A moment bootstrap for the attractive Hubbard model on a chain with four-rings and three sites per cell at n = 1/2

Spin-½ electrons move on an infinite one-dimensional lattice with sites A, B and C in each cell. Each cell's bonds, with the far end's cell offset in brackets, are of three types:
  α: A–B
  β: B–C
  γ: A–B(1), B–A(1)
Coordination numbers are 3 for A, 4 for B, and 1 for C.

  H = −Σ_bonds t T_ij + Σ_sites U d_i,

with T_ij = Σ_σ (c†_iσ c_jσ + h.c.), n_i = n_i↑ + n_i↓ and d_i = n_i↑ n_i↓. Here t = 1 and U = −6. There are n = 1/2 electrons per site, or 3/2 per cell, and e is the ground-state energy per site. Which families of operators raise the lower bound on e most?

Bounds on e are rounded outwards (lower ones down, upper ones up). Gaps and percentages come from the rounded bounds.

For any operators O_a, the matrix ⟨O_a† O_b⟩ is positive semidefinite. The expectation values (moments) of a ground state averaged over the symmetries of H obey this. So the least energy of all symmetric moments that do, and that have the given density, is a lower bound, which a sum of squares certifies. Sites are named by position, so B1 is site B of cell 1. The equations of motion
  [c↑(A1), H] = −[c↑(B0) + c↑(B1) + c↑(B2)] − 6 n↓(A1) c↑(A1),
  [c↑(B1), H] = −[c↑(A0) + c↑(A1) + c↑(C1) + c↑(A2)] − 6 n↓(B1) c↑(B1),
  [c↑(C0), H] = −c↑(B0) − 6 n↓(C0) c↑(C0)
suggest which O to try.

Positive density matrices on single bonds, kept throughout, give e ≥ −2.4821. At that optimum the amplitudes g = ⟨c†_i↑ c_j↑⟩ around site B have Σg² = 3 × 0.325² + 0.088² ≈ 0.325, above Pauli's limit ⟨n↑⟩(1 − ⟨n↑⟩) = 0.395 × 0.605 ≈ 0.239. Operators are taken from windows: those of radius 0 to 3, counted in bonds, around the site C0 hold 1, 2, 5 and 9 sites. Taking as O every c_i and c†_i in the largest window gives −2.3454. That optimum has Σg² = 3 × 0.223² + 0.130² ≈ 0.166. The site is empty, spin up, spin down or doubly occupied with probabilities 0.5718, 0.0413, 0.0413 and 0.3456, for which Cauchy–Schwarz allows 0.0413(√0.5718 + √0.3456)² ≈ 0.075, so no state has these moments. Adding b_iσ = (2n_i,−σ − 1)c_iσ gives −2.0086. With windows of radius 0, 1, 2 and 3 this bound is −2.4821, −2.4821, −2.1810 and −2.0086.

Upper bounds come from trial states. Uncorrelated sites, filled at random so as to minimize just the on-site terms, have energy −1.5. A BCS state (on-site pair amplitudes up to 0.42) gives e ≤ −1.8541. Matrix-product states of bond dimension 16, 40 and 100 give e ≤ −1.8844, −1.8956 and −1.8972. A gap is the distance from a lower bound to −1.8972, relative to the energy −1.5 + 1.8972 = 0.3972 gained over the uncorrelated sites.

Each round now tries every remaining family and keeps the best. One-site operators fill the window of radius 3, and the others that of radius 2, which has 4 bonds. Here a pair i, j is a bond; a triple i, j, k is any three connected sites; l is two bonds from i; ñ_i = n_i − 1; S is the spin. Adjoints and all spin components are included. The 3-site ρ is the density matrix of the sites A0 B0 C0, A0 B0 A1, A0 B0 B1, A0 B1 C1, A0 B1 A2 and B0 A1 B2. A ground state also has ⟨[H, O]⟩ = 0, which is tried for number-conserving O of low degree whose equation needs no new moments. Each entry is the rise of the rounded lower bound, in percent of the distance 0.1114 from −2.0086 to the upper bound, and 0 stands for anything under 0.05.
family | new moments at first | round 1 | round 2 | round 3 | round 4 | round 5 | round 6
{n_i, n_i², S_i, c†_i c_j} | 111 | 0 | 0 | 0 | 0.2 | 0 | 0
{c_i c_i, c_i c_j} | 35 | 0 | 0 | 0.9 | 0 | 0 | 0
ñ_i c_j | 75 | 12.1 | kept | kept | kept | kept | kept
S_i c_j | 75 | 11.0 | 3.6 | 3.5 | 6.1 | kept | kept
c†_i c_j c_j | 72 | 6.2 | 11.2 | kept | kept | kept | kept
S_i S_j | 8 | 0 | 0 | 0 | 0 | 0 | 0
ñ_i ñ_j | 8 | 0 | 0 | 0 | 0 | 0 | 0
S_i b_j | 75 | 4.1 | 2.6 | 0.6 | 1.7 | 0.8 | 0.7
c†_i c_j c_k | 378 | 2.7 | 4.2 | 3.9 | kept | kept | kept
ñ_i ñ_j c_k | 346 | 0 | 0.4 | 1.1 | 0.7 | 0.3 | 0.3
S_i c_l | 103 | 1.8 | 2.4 | 3.3 | 4.8 | 3.7 | 3.6
S_i S_l | 17 | 0 | 0 | 0 | 0 | 0 | 0
3-site ρ | 388 | 2.9 | 2.6 | 3.6 | 2.1 | 1.1 | 1.3
⟨[H, O]⟩ = 0 | 0 | 3.6 | 1.4 | 3.1 | 3.7 | 4.6 | kept
Most of what S_i c_j offered in round 1 is also supplied by ñ_i c_j.

In the ladder each row adds to those above it. The last columns are some uncertified means at one optimum. Sums and limits use their unrounded values.
added | moments | largest matrix | seconds for this solve alone | lower bound | gap | d_i on A | d_i on B | d_i on C | T_ij on α | T_ij on γ | Σg² | its Cauchy–Schwarz limit
bonds only | 36 | 4 | <0.1 | −2.4821 | 147% | 0.234 | 0.295 | 0.004 | 1.300 | 1.300 | 0.325 | 0.158
c_i | 48 | 9 | <0.1 | −2.3454 | 113% | 0.260 | 0.346 | 0.034 | 0.892 | 0.892 | 0.166 | 0.075
b_i | 78 | 18 | <0.1 | −2.0086 | 28% | 0.204 | 0.363 | 0.012 | 0.653 | 0.728 | 0.105 | 0.129
ñ_i c_j | 153 | 26 | <0.1 | −1.9951 | 25% | 0.209 | 0.343 | 0.025 | 0.672 | 0.722 | 0.104 | 0.139
c†_i c_j c_j | 231 | 34 | 0.1 | −1.9826 | 22% | 0.199 | 0.340 | 0.037 | 0.617 | 0.712 | 0.100 | 0.141
c†_i c_j c_k | 586 | 70 | 1 | −1.9783 | 20% | 0.200 | 0.342 | 0.035 | 0.607 | 0.712 | 0.098 | 0.140
S_i c_j | 624 | 78 | 1 | −1.9715 | 19% | 0.198 | 0.344 | 0.034 | 0.603 | 0.709 | 0.098 | 0.140
⟨[H, O]⟩ = 0 | 624 | 78 | 1 | −1.9664 | 17% | 0.206 | 0.344 | 0.019 | 0.629 | 0.741 | 0.102 | 0.145
S_i c_l | 755 | 90 | 2 | −1.9624 | 16% | 0.198 | 0.355 | 0.020 | 0.603 | 0.733 | 0.099 | 0.143
A spin with four neighbours has Σ_j S_i·S_j ≥ −1.5. In the row 'c_i', site B holds a spin with probability 0.083, which allows −0.125, yet the sum is −0.227. The later rows respect this to 0.01 at that site.

From the bound −1.9624 after round 6, leaving out c_i costs 0.1425; b_i costs 0.0758; c†_i c_j c_j costs 0.0077; S_i c_j costs 0.0070; ñ_i c_j costs 0.0070; c†_i c_j c_k costs 0.0067; ⟨[H, O]⟩ = 0 costs 0.0050; S_i c_l costs 0.0040.

The gap 0.0652 of the best bound splits among the terms of H by the difference of their uncertified means:
term | coefficient per site | mean in the bound | in the best trial state | part of the gap
d_i on A | −2 | 0.1980 | 0.1282 | 0.140
d_i on B | −2 | 0.3547 | 0.4228 | −0.136
d_i on C | −2 | 0.0199 | 0.0422 | −0.045
T_ij on α bonds | −1/3 | 0.6029 | 0.5418 | 0.020
T_ij on β bonds | −1/3 | 0.3830 | 0.4919 | −0.036
T_ij on γ bonds | −2/3 | 0.7326 | 0.5496 | 0.122

Result: −1.9624 ≤ e ≤ −1.8972, a gap of 16%. The best mean-field energy found, −1.8541, is too high by 0.0431 to 0.1083.